Lowest level of a polyomino of 14 squares with repulsive and attractive walls

· A B C · · · ·
· D E F · · · ·
G H I J K L M N

In the union of these 14 unit squares, a particle has the energy ∫|∇ψ|² + ∮αψ², so that ∂ψ/∂n + αψ = 0 on the boundary. Here α = −1.5 along the top of G and the right of N; and α = 3 on every other wall. Bound the lowest eigenvalue λ, in the continuum, and decide its sign. How does λ respond to a change of one wall?

Bounds are rounded outwards (lower ones down, upper ones up). Gaps come from the printed numbers.

A constant ψ gives λ ≤ (3×20 − 1.5×2)/14 = 57/14. Along a straight run of squares, the energy per unit probability is at least the lowest level of an interval with the same length and end coefficients.

direction | runs | length | α at the ends | level ≥
along x | ABC, DEF | 3 | 3, 3 | 0.741
along x | GHIJKLMN | 8 | −1.5, 3 | −2.250
along y | ADH, BEI, CFJ | 3 | 3, 3 | 0.741
along y | G | 1 | −1.5, 3 | −2.081
along y | K, L, M, N | 1 | 3, 3 | 3.906

No square's two runs are cheaper than G's, so slicing gives λ ≥ −4.331.

From above, try a piecewise bilinear ψ with these corner values:

 ·  2  5  5  2  ·  ·  ·  ·
 ·  5 19 18  5  ·  ·  ·  ·
 8 12 20 18  5  0  0  0  0
 1  5  6  5  3  0  0  0  0

Summed over A to N, ∫|∇ψ|² = (988 + 1096 + 868 + 858 + 16 + 1014 + 390 + 832 + 1108 + 796 + 106 + 0 + 0 + 0)/6 = 4036/3 and ∫ψ² = (2626 + 5518 + 2434 + 7476 + 12664 + 5268 + 1716 + 4564 + 5956 + 2530 + 196 + 0 + 0 + 0)/36 = 12737/9. The integral of ψ² is 304/3 where α = −1.5 and 904/3 where α = 3. So λ ≤ 18876/12737 ≤ 1.482.

Hersch's method gives each shared edge its own number p, and adds p∫ψ² over that edge to the energy on one side and −p∫ψ² on the other, which changes nothing in total. Each square then separates into intervals with these Robin coefficients at their ends (α at walls), and λ is at least the lowest square's level. The table gives each interval's two coefficients and its ground state, with rounded constants and coordinates measured within the square, and adds up the exact levels, each rounded down.

square | x ends: ground state | y ends: ground state | level ≥
A | (3, −0.3): sin(0.958x + 0.31) | (−0.8, 3): sinh(0.340(1−y) + 0.11) | 0.918 − 0.116 = 0.802
B | (0.3, 0.7): cos(0.945x − 0.31) | (−0.8, 3): sinh(0.340(1−y) + 0.11) | 0.892 − 0.116 = 0.776
C | (−0.7, 3): sin(0.336(1−x) + 0.11) | (−0.4, 3): sin(0.856(1−y) + 0.28) | 0.112 + 0.732 = 0.844
D | (3, 0.5): sin(1.45x + 0.45) | (−1.1, 0.8): cosh(1.14(1−y) + 0.87) | 2.107 − 1.300 = 0.807
E | (−0.5, 0.7): sinh(0.375(1−x) + 0.60) | (0.3, 0.8): cos(0.981y − 0.30) | −0.141 + 0.962 = 0.821
F | (−0.7, 3): sin(0.336(1−x) + 0.11) | (0.3, 0.4): cos(0.812y − 0.35) | 0.112 + 0.659 = 0.771
G | (3, 1.3): sin(1.71x + 0.52) | (3, −1.5): sinh(1.44y + 0.52) | 2.907 − 2.081 = 0.826
H | (−1.3, 0.5): cosh(1.38(1−x) + 0.38) | (3, 1.1): sin(1.65y + 0.50) | −1.903 + 2.735 = 0.832
I | (−0.5, 0.7): sinh(0.375(1−x) + 0.60) | (3, −0.3): sin(0.958y + 0.31) | −0.141 + 0.918 = 0.777
J | (−0.7, 1.7): sinh(0.378(1−x) + 0.23) | (3, −0.3): sin(0.958y + 0.31) | −0.143 + 0.918 = 0.775
K | (−1.7, 1.7): exp(−1.7x) | (3, 3): sin(1.98y + 0.58) | −2.890 + 3.906 = 1.016
L | (−1.7, 1.7): exp(−1.7x) | (3, 3): sin(1.98y + 0.58) | −2.890 + 3.906 = 1.016
M | (−1.7, 0.8): cosh(1.74(1−x) + 0.50) | (3, 3): sin(1.98y + 0.58) | −3.025 + 3.906 = 0.881
N | (−0.8, −1.5): cosh(1.76x − 0.49) | (3, 3): sin(1.98y + 0.58) | −3.092 + 3.906 = 0.814

Hence λ ≥ 0.771, set by F. Subdividing tightens this. Each row below uses the optimal p on its grid for the lower bound, and Rayleigh–Ritz with piecewise biquadratic functions for the upper one. The best trial state's kinetic energy is 2.06. Graded parts grow as 1:3:5:… from both ends.

parts per side | numbers p | functions | lower | upper | gap/kinetic energy | time
1 | 17 | 79 | 0.823 | 1.214 | 19% | 9 ms
2 equal | 90 | 269 | 0.956 | 1.158 | 9.8% | 20 ms
4 graded | 404 | 985 | 1.069 | 1.123 | 2.6% | 40 ms
8 graded | 1704 | 3761 | 1.102 | 1.117 | 0.73% | 0.2 s
16 graded | 6992 | 14689 | 1.1114 | 1.1151 | 0.18% | 0.9 s

The attraction is too weak to pull λ below zero, which the printed certificate is the first to prove.

With a single wall changed, the same two methods give these enclosures of λ, for seven of the eight walls.

wall | α | lower | upper
top of G | −1.5 → 0 | 1.422 | 1.423
right of N | −1.5 → 0 | 1.109 | 1.116
bottom of GHIJKLMN | 3 → 0 | −0.8281 | −0.8280
left of G | 3 → 0 | −0.7027 | −0.6968
top of ABC | 3 → 0 | 0.8643 | 0.8664
right of CF | 3 → 0 | 0.9737 | 0.9773
top of KLMN | 3 → 0 | −0.8281 | −0.8280